Tangent bounds for a 2D quantum dot with 17 electrons (9 up, 8 down) at coupling 1/2

In the 2D continuum and in oscillator units, 17 electrons (9 up, 8 down) have H = Σ (pᵢ² + rᵢ²)/2 + Σ 1/(2rᵢⱼ), with 136 pairs. Bound the lowest energy E.

Final and intermediate bounds are rounded outwards (lower ones down, upper ones up), with their coefficients rounded in the safe direction. Gaps come from the printed bounds.

1. No repulsion. The shells hold 1, 2, 3, 3 up and 1, 2, 3, 2 down, with 31 quanta in all, so E ≥ 31 + 17 = 48.

2. One tangent. 1/r is convex in r², so 1/r ≥ 3/(2d) − r²/(2d³) for any d > 0, which leaves a solvable oscillator. The sum of rᵢⱼ² is the particle number times the sum of squared distances from the centre of mass, so only the relative modes soften, to a frequency Ω. Here Ω² = 1 − 8.5/d³ and the constant is 102/d. Filling shells, the relative modes give at least 47Ω. At and near the optimized d:
d = 2.5: Ω = √(1 − 8.5/2.5³) ≥ 0.6752 and E ≥ 1 + 47·0.6752 + 102/2.5 ≥ 73.53
d = 2.8: Ω = √(1 − 8.5/2.8³) ≥ 0.7828 and E ≥ 1 + 47·0.7828 + 102/2.8 ≥ 74.22
d = 3.4: Ω = √(1 − 8.5/3.4³) ≥ 0.8852 and E ≥ 1 + 47·0.8852 + 102/3.4 ≥ 72.60

3. A determinant. Fill the unit oscillator's orbitals, labelled by right and left circular quanta: (0,0) (1,0) (0,1) (2,0) (1,1) (0,2) (3,0) (2,1) (0,3) for spin up; (0,0) (1,0) (0,1) (2,0) (1,1) (0,2) (3,0) (0,3) for spin down. The pair distribution follows from the form factors ⟨a|e^(ik·r)|b⟩, quoted without e^(−x/2), where x = k²/2. Each mode contributes the Laguerre polynomial Lₙ(y) on the diagonal, and the squared modulus (m!/n!)y^(n−m)[Lₘ^(n−m)(y)]² between m < n quanta, with y = x/2.
The diagonal form factors sum to 17 − 31x/2 + 25x²/8 − 7x³/48, whose square is 289 − 527x + 693x²/2 − 611x³/6 + 2743x⁴/192 − 175x⁵/192 + 49x⁶/2304.
Exchange removes the sum of all squared moduli, 9 + 27x²/4 − 2x³ + 151x⁴/192 − 19x⁵/192 + 25x⁶/2304 (spin up) and 8 + 11x²/2 − x³ + 23x⁴/96 + x⁵/96 + x⁶/576 (spin down).
Halving the rest, Σ⟨e^(ik·rᵢⱼ)⟩ = (136 − 527x/2 + 1337x²/8 − 593x³/12 + 1273x⁴/192 − 79x⁵/192 + 5x⁶/1152)e^(−x). By Fourier transformation, xʲe^(−x) adds to ⟨rˢ⟩ the Gaussian's value times (−s/2)(1 − s/2)…(j − 1 − s/2).
In Σ⟨1/rᵢⱼ⟩ the powers of x count as 1, 1/2, 3/4, 15/8, … times √(π/2), which gives (136 − 527/4 + 4011/32 − 2965/32 + 44555/1024 − 24885/2048 + 5775/8192)·√(π/2) ≤ 86.482.
No particle can lose a quantum, so the centre of mass is in its ground state, and the relative motion has the oscillator energy 31 + 16 = 47, half of it kinetic.

4. The upper bound. Stretching only the relative coordinates by t gives ⟨H⟩ ≤ 1 + 47/(2t²) + 47t²/2 + 43.241/t. At t = 1.2, E ≤ 87.20.

Result: 74.22 ≤ E ≤ 87.20. The gap is 33.1% of the trial energy's rise above step 1, 39.2. The trial state's pairs have an rms distance of 1.2·√(17·47/136) ≈ 2.91 and a mean 1/r of 0.530, where step 2's tangent at d = 2.8 credits them with 0.343.

The single tangent and the same determinant at other couplings, with gaps relative to the upper bound's rise above 48:
Coupling 0.1: 53.529 ≤ 1 + 47·√(1 − 1.7/2.5³) + 20.4/2.5 ≤ E ≤ 1 + (47/2)(1.045² + 1/1.045²) + 8.6482/1.045 ≤ 56.459, a gap of 34.6%
Coupling 0.3: 64.136 ≤ 1 + 47·√(1 − 5.1/2.6³) + 61.2/2.6 ≤ E ≤ 1 + (47/2)(1.13² + 1/1.13²) + 25.9446/1.13 ≤ 72.371, a gap of 33.8%
Coupling 0.75: 86.22 ≤ 1 + 47·√(1 − 12.75/2.9³) + 153/2.9 ≤ E ≤ 1 + (47/2)(1.3² + 1/1.3²) + 64.8615/1.3 ≤ 104.52, a gap of 32.4%
Coupling 1.25: 108.55 ≤ 1 + 47·√(1 − 21.25/3.2³) + 255/3.2 ≤ E ≤ 1 + (47/2)(1.44² + 1/1.44²) + 108.1025/1.44 ≤ 136.14, a gap of 31.3%
Coupling 2.5: 157.69 ≤ 1 + 47·√(1 − 42.5/3.7³) + 510/3.7 ≤ E ≤ 1 + (47/2)(1.73² + 1/1.73²) + 216.205/1.73 ≤ 204.16, a gap of 29.8%

Second case. 17 electrons (9 up, 8 down) have H = Σ (pᵢ² + rᵢ²)/2 + Σ 4/rᵢⱼ, with 136 pairs.

1. No repulsion. As in the last case.

2. One tangent. Here Ω² = 1 − 68/d³ and the constant is 816/d. Filling shells, the relative modes give at least 47Ω. At and near the optimized d:
d = 4.2: Ω = √(1 − 68/4.2³) ≥ 0.2866 and E ≥ 1 + 47·0.2866 + 816/4.2 ≥ 208.7
d = 5.3: Ω = √(1 − 68/5.3³) ≥ 0.7370 and E ≥ 1 + 47·0.7370 + 816/5.3 ≥ 189.6

3. A determinant. As in the last case.

4. The upper bound. Stretching only the relative coordinates by t gives ⟨H⟩ ≤ 1 + 47/(2t²) + 47t²/2 + 345.93/t. At t = 2, E ≤ 273.9.

Result: 208.7 ≤ E ≤ 273.9. The gap is 28.9% of the trial energy's rise above step 1, 225.9. The trial state's pairs have an rms distance of 2·√(17·47/136) ≈ 4.85 and a mean 1/r of 0.318, where step 2's tangent at d = 4.2 credits them with 0.198.

The single tangent and the same determinant at other couplings, with gaps relative to the upper bound's rise above 48:
Coupling 0.8: 88.55 ≤ 1 + 47·√(1 − 13.6/2.94³) + 163.2/2.94 ≤ E ≤ 1 + (47/2)(1.3² + 1/1.3²) + 69.1856/1.3 ≤ 107.85, a gap of 32.2%
Coupling 2.4: 154.05 ≤ 1 + 47·√(1 − 40.8/3.7³) + 489.6/3.7 ≤ E ≤ 1 + (47/2)(1.7² + 1/1.7²) + 207.5568/1.7 ≤ 199.14, a gap of 29.8%
Coupling 6: 269.1 ≤ 1 + 47·√(1 − 102/4.8³) + 1224/4.8 ≤ E ≤ 1 + (47/2)(2.26² + 1/2.26²) + 518.892/2.26 ≤ 355.3, a gap of 28.1%
Coupling 10: 373.6 ≤ 1 + 47·√(1 − 170/5.6³) + 2040/5.6 ≤ E ≤ 1 + (47/2)(2.7² + 1/2.7²) + 864.82/2.7 ≤ 495.9, a gap of 27.3%
Coupling 20: 588.2 ≤ 1 + 47·√(1 − 340/7³) + 4080/7 ≤ E ≤ 1 + (47/2)(3.3² + 1/3.3²) + 1729.64/3.3 ≤ 783.3, a gap of 26.5%